A particle in a floor plan of 14 rectangles

· · A · ·
B C D E ·
F G H I ·
J K L M N

The columns are 4, 3, 2, 3 and 1 wide, and the rows, from the top, 2, 3, 4 and 3 high. Bound the lowest eigenvalue λ of the continuum −∇² in the lettered region, with ψ = 0 on its walls. Which shared edges matter most to the lower bound?

Bounds are rounded outwards (lower ones down, upper ones up). Gaps and losses come from the printed bounds.

Enlarging the region lowers λ, so the enclosing 13×12 box gives λ ≥ π²(1/169 + 1/144) ≥ 0.1269. Rounding it into a disc of the same area 127 also lowers it (Faber–Krahn), so λ ≥ 2.4048²π/127 ≥ 0.1430. Along a wall-to-wall chord of length ℓ, the kinetic energy is at least π²/ℓ² per unit probability. Summed over the axis-parallel chords through a point, 1/ℓ² is 1/169 + 1/144 = 313/24336 in L; 1/144 + 1/144 = 1/72 in D and H; 1/169 + 1/100 = 269/16900 in J, K and M; 1/144 + 1/100 = 61/3600 in B, C, E, F, G and I; 1/169 + 1/9 = 178/1521 in N; 1/144 + 1/4 = 37/144 in A. So λ ≥ 313π²/24336 ≥ 0.1269.

The inscribed 12×10 rectangle BCDEFGHIJKLM gives λ ≤ 61π²/3600 ≤ 0.1673.

Hersch's method gives each shared edge its own number p, and adds p∫ψ² over that edge to the energy on one side and −p∫ψ² on the other, which changes nothing in total. Each rectangle then separates into intervals with these Robin coefficients at their ends (∞ at walls), and λ is at least the lowest rectangle's level. The table gives each interval's two coefficients and its ground state, with rounded constants and coordinates measured within the rectangle, and adds up the exact levels, each rounded down.

rectangle | x ends: ground state | y ends: ground state | level ≥
A | (∞, ∞): sin(πx/2) | (−1.524, ∞): sinh(1.52(2−y)) | 2.4674 − 2.3012 = 0.1662
B | (∞, −0.158): sin(0.253x) | (−0.227, ∞): sin(0.316(3−y)) | 0.0641 + 0.0997 = 0.1638
C | (0.158, 0.015): cos(0.226x − 0.61) | (−0.212, ∞): sin(0.336(3−y)) | 0.0509 + 0.1128 = 0.1637
D | (−0.015, 0.302): cos(0.341x + 0.044) | (−0.213, 1.524): sin(0.219(3−y) + 0.14) | 0.1160 + 0.0478 = 0.1638
E | (−0.302, ∞): sin(0.175(3−x)) | (−0.188, ∞): sin(0.365(3−y)) | 0.0307 + 0.1332 = 0.1639
F | (∞, −0.157): sin(0.255x) | (0.23, 0.227): cos(0.314y − 0.63) | 0.0647 + 0.0987 = 0.1634
G | (0.157, 0.063): cos(0.260x − 0.54) | (0.23, 0.212): cos(0.310y − 0.64) | 0.0676 + 0.0959 = 0.1635
H | (−0.063, 0.246): cos(0.260x + 0.24) | (0.229, 0.213): cos(0.310y − 0.64) | 0.0676 + 0.0959 = 0.1635
I | (−0.246, ∞): sin(0.288(3−x)) | (0.175, 0.188): cos(0.284y − 0.55) | 0.0828 + 0.0807 = 0.1635
J | (∞, −0.154): sin(0.258x) | (∞, −0.23): sin(0.312y) | 0.0667 + 0.0971 = 0.1638
K | (0.154, 0.062): cos(0.258x − 0.54) | (∞, −0.23): sin(0.312y) | 0.0665 + 0.0971 = 0.1636
L | (−0.062, 0.24): cos(0.257x + 0.24) | (∞, −0.229): sin(0.313y) | 0.0661 + 0.0980 = 0.1641
M | (−0.24, 1.293): sin(0.140(3−x) + 0.11) | (∞, −0.175): sin(0.380y) | 0.0196 + 0.1441 = 0.1637
N | (−1.293, ∞): sinh(0.966(1−x)) | (∞, ∞): sin(πy/3) | −0.9323 + 1.0966 = 0.1643

Hence λ ≥ 0.1634, set by F. Subdividing tightens this. Each row below uses the optimal p on its grid for the lower bound, and Rayleigh–Ritz with piecewise biquadratic functions for the upper one. Graded parts grow as 1:3:5:… from both ends.

parts per side | numbers p | functions | lower | upper | gap/upper | time
1 | 19 | 39 | 0.1636 | 0.1656 | 1.2% | 8 ms
2 equal | 94 | 189 | 0.1640 | 0.1652 | 0.73% | 20 ms
4 equal | 412 | 825 | 0.16449 | 0.16505 | 0.34% | 50 ms
8 equal | 1720 | 3441 | 0.16474 | 0.16500 | 0.16% | 0.2 s
8 graded | 1720 | 3441 | 0.16486 | 0.16498 | 0.073% | 0.2 s
16 graded | 7024 | 14049 | 0.164939 | 0.164972 | 0.020% | 0.9 s

The certificate's 0.1634 closes 93% of the gap between Faber–Krahn's 0.1430 and the upper bound 0.164972.

The undivided rectangles give 0.1636 with optimal p. Here one edge at a time is held at p = 0, a plain Neumann cut, and the others are re-optimized.

edge | size of its best p | λ ≥ | loss
H–I | 0.25 | 0.1472 | 0.0164
G–K | 0.23 | 0.1507 | 0.0129
F–G | 0.16 | 0.1517 | 0.0119
C–G | 0.21 | 0.1518 | 0.0118
A–D | 1.52 | 0.1554 | 0.0082
H–L | 0.23 | 0.1578 | 0.0058
F–J | 0.23 | 0.1581 | 0.0055
B–F | 0.23 | 0.1582 | 0.0054
D–H | 0.21 | 0.1583 | 0.0053
D–E | 0.30 | 0.1590 | 0.0046
G–H | 0.06 | 0.1604 | 0.0032
M–N | 1.29 | 0.1609 | 0.0027
L–M | 0.24 | 0.1613 | 0.0023
E–I | 0.19 | 0.1620 | 0.0016

No other edge costs more than the last row. The largest p, 1.52 at A–D, isn't the most needed: its two rectangles hold 4.1% of the best trial state, and those of H–I hold 24%.